Two-electron density-matrix bounds for triplet SbH at 3.4 Å, (6e, 5o)

The bond is stretched from 1.72 to 3.4 Å. H is the Coulomb Hamiltonian of 6 electrons in the 5 natural orbitals of a ³A₂ CASSCF/def2-SVP (core potential on Sb) solution, with 9 inner orbitals (4 a₁, 1 a₂, 2 b₁, 2 b₂) kept full. This finite model is defined by its integrals in double precision, and its lower bounds say nothing about the continuum.

Orbitals (C2v labels; main atomic weights):
1 (a₁): Sb 5sσ
2 (a₁): σ; H 1s 50%, Sb 5p 50%
3 (b₁), 4 (b₂): Sb 5pπ
5 (a₁): σ*; Sb 5p 50%, H 1s 49%

The determinant Φ with occupations |22110⟩ and unpaired spins up lies at −239.6514 hartree. E is H's lowest triplet eigenvalue, in millihartree (mEh) from there, and −E will be called the correlation energy. How closely does each positivity condition bound E, and what does it forbid?

Energy bounds are rounded outwards (lower ones down, upper ones up). The gaps and percentages that follow come from the printed numbers, and are rounded up where marked ≤.

⟨H⟩ is linear in the one- and two-electron density matrices (the moments), so its minimum under conditions that every state obeys is a lower bound, here certified in interval arithmetic. The minimizing moments are called the optimum. With annihilators a, occupations n = a†a and their total N, ⟨B†B⟩ ≥ 0 for any linear combination B of monomials aa (D), a†a† (Q) or a†a (G). With S_z = S = 1, the sum rules are ⟨X(N↑ − 4)⟩ = ⟨X(N↓ − 2)⟩ = ⟨XS₊⟩ = 0 for X = 1 or a†a. They fix 6 ↑↑, 8 ↑↓ and 1 ↓↓ electron pairs, and 0, 3 and 3 hole pairs. The 165 distinct moments fill blocks of these sizes.
operators | A₁ | A₂ | B₁ | B₂
D, Q, ΔS_z = 0 | 11 | 2 | 6 | 6
D, Q, ΔS_z = ±1 | 3 | 1 | 3 | 3
G, ΔS_z = 0 | 22 | 4 | 12 | 12
G, ΔS_z = ±1 | 11 | 2 | 6 | 6

H couples Φ by V = 32 mEh to a function with occupations |21111⟩ that lies Δ = 110 above it, so those two alone reach about Δ/2 − √(V² + Δ²/4) = −8.6. Full CI (12 ³A₂ functions) gives a state Ψ with the leading weights |22110⟩ 0.511, |21111⟩ 0.255, |20112⟩ 0.234 and occupations 2.000, 1.278, 1.000, 1.000, 0.723. With such a weight, Φ may lie well above the Hartree–Fock determinant, which would make relative gaps look smaller. Ψ proves E ≤ −122.4401 and is numerically exact, so a lower bound's gap to that is its own slack.

In the ladder, Pauli caps each spin orbital at one electron. An eigenvalue is the least value of a condition's mean square over B with coefficients of norm 1, and the last column has those below −10⁻⁵ of the next two conditions, at each optimum.
conditions | E ≥ | gap | gap over −E | seconds | eigenvalues
D | −1423 | 1300.5599 | 1062% | 0.03 | Q −2.0, G −6.5
D+Pauli | −773 | 650.5599 | 531% | 0.03 | Q −1.0, G −3.5
DQ | −123.512 | 1.0719 | 0.88% | 0.04 | G −0.019
DG | −126.54 | 4.0999 | 3.3% | 0.05 | Q −0.030
DQG | −122.4402 | 0.0001 | ≤ 0.000082% | 0.07 | –

D alone lets orbital 1 [Sb 5sσ] hold 2.82 electrons, and Pauli closes 50% of the D gap.

The D+Pauli optimum violates Q, for example on orbitals 1 [Sb 5sσ], 2 [σ] and 5 [σ*]. Take B₁ = a†₂↑a†₅↑ and B₂ = a†₁↑a†₂↑.
rounded mean of | Ψ | D+Pauli
B₁†B₁ = (1−n₂↑)(1−n₅↑) = 1 − n₂↑ − n₅↑ + n₂↑n₅↑ | 0.000 | 0.406
B₂†B₂ = (1−n₁↑)(1−n₂↑) = 1 − n₁↑ − n₂↑ + n₁↑n₂↑ | 0.000 | 0.085
B₁†B₂ = (1 − n₂↑)a†₁↑a₅↑ | 0.000 | −1.235
In the last column the cross term's size exceeds the Cauchy–Schwarz limit √(0.406×0.085) = 0.186. For B = B₁ + B₂, ⟨B†B⟩ = 0.406 + 0.085 − 2×1.235 = −1.979, against 0.000 in Ψ. In all, Q closes 99.8% of the D+Pauli gap. Imposing this 2×2 block alone gives E ≥ −737, or 5.5% of the gain from Q. All of Q on these 3 orbitals gives E ≥ −494, or 43% of that gain.

The DQ optimum violates G, for example on orbitals 1 [Sb 5sσ], 2 [σ], 3 [Sb 5pπ] and 5 [σ*]. Take B₁ = a†₅↑a₃↑, B₂ = a†₂↓a₃↓ and B₃ = a†₁↓a₃↓.
rounded mean of | Ψ | DQ
B₁†B₁ = n₃↑(1−n₅↑) = n₃↑ − n₃↑n₅↑ | 0.575 | 0.575
B₂†B₂ = (1−n₂↓)n₃↓ = n₃↓ − n₂↓n₃↓ | 0.064 | 0.066
B₃†B₃ = (1−n₁↓)n₃↓ = n₃↓ − n₁↓n₃↓ | 0.000 | 0.001
B₁†B₂ = a†₃↑a₅↑a†₂↓a₃↓ = a†₂↓a†₃↑a₅↑a₃↓ | −0.180 | −0.183
B₁†B₃ = a†₃↑a₅↑a†₁↓a₃↓ = a†₁↓a†₃↑a₅↑a₃↓ | 0.003 | 0.013
B₂†B₃ = −n₃↓a†₁↓a₂↓ | −0.001 | 0.005
For B = B₁ + 3B₂ − 4B₃, the last column gives ⟨B†B⟩ = 0.575 + 9×0.066 + 16×0.001 − 6×0.183 − 8×0.013 − 24×0.005 = −0.137, against 0.071 in Ψ. In all, G closes 99.99% of the DQ gap. Imposing this 3×3 block alone gives E ≥ −123.465, or 4.4% of the gain from G. All of G on these 4 orbitals gives E ≥ −122.4971, or 95% of that gain.

The DG optimum violates Q, for example on orbitals 1 [Sb 5sσ], 2 [σ] and 5 [σ*]. Take B₁ = a†₅↑a†₅↓, B₂ = a†₂↑a†₂↓ and B₃ = a†₁↑a†₁↓.
rounded mean of | Ψ | DG
B₁†B₁ = (1−n₅↑)(1−n₅↓) = 1 − n₅↑ − n₅↓ + n₅↑n₅↓ | 0.5111 | 0.5214
B₂†B₂ = (1−n₂↑)(1−n₂↓) = 1 − n₂↑ − n₂↓ + n₂↑n₂↓ | 0.2337 | 0.2357
B₃†B₃ = (1−n₁↑)(1−n₁↓) = 1 − n₁↑ − n₁↓ + n₁↑n₁↓ | 0.0001 | 0.0054
B₁†B₂ = a₅↓a₅↑a†₂↑a†₂↓ = a†₂↑a†₂↓a₅↓a₅↑ | −0.3456 | −0.3500
B₁†B₃ = a₅↓a₅↑a†₁↑a†₁↓ = a†₁↑a†₁↓a₅↓a₅↑ | −0.0079 | −0.0335
B₂†B₃ = a₂↓a₂↑a†₁↑a†₁↓ = a†₁↑a†₁↓a₂↓a₂↑ | 0.0054 | −0.0010
For B = 2B₁ + 3B₂ + 3B₃, the last column gives ⟨B†B⟩ = 4×0.5214 + 9×0.2357 + 9×0.0054 − 12×0.3500 − 12×0.0335 − 18×0.0010 = −0.3645, against 0.0038 in Ψ. In all, Q closes 99.998% of the DG gap. Imposing this 3×3 block alone gives E ≥ −126.22, or 7.8% of the gain from Q. All of Q on these 3 orbitals gives E ≥ −124.53, or 49% of that gain.

The optima's moments, here and above, are uncertified. In this selection, n with no arrow counts both spins, and S is an orbital's spin.
rounded mean of | Ψ | DQG | DQ
n₁ | 2.000 | 2.000 | 1.996
n₂ | 1.278 | 1.278 | 1.281
n₃, n₄ | 1.000 | 1.000 | 1.000
n₅ | 0.723 | 0.723 | 0.723
a†₅↑a†₅↓a₂↓a₂↑ | −0.346 | −0.346 | −0.339
a†₅↑a†₅↓a₁↓a₁↑ | −0.008 | −0.008 | −0.024
a†₂↑a†₂↓a₁↓a₁↑ | 0.005 | 0.005 | 0.016
S₃·S₄ | 0.250 | 0.250 | 0.250
S₂·S₃ | −0.064 | −0.064 | −0.065

So −122.4402 ≤ E ≤ −122.4401.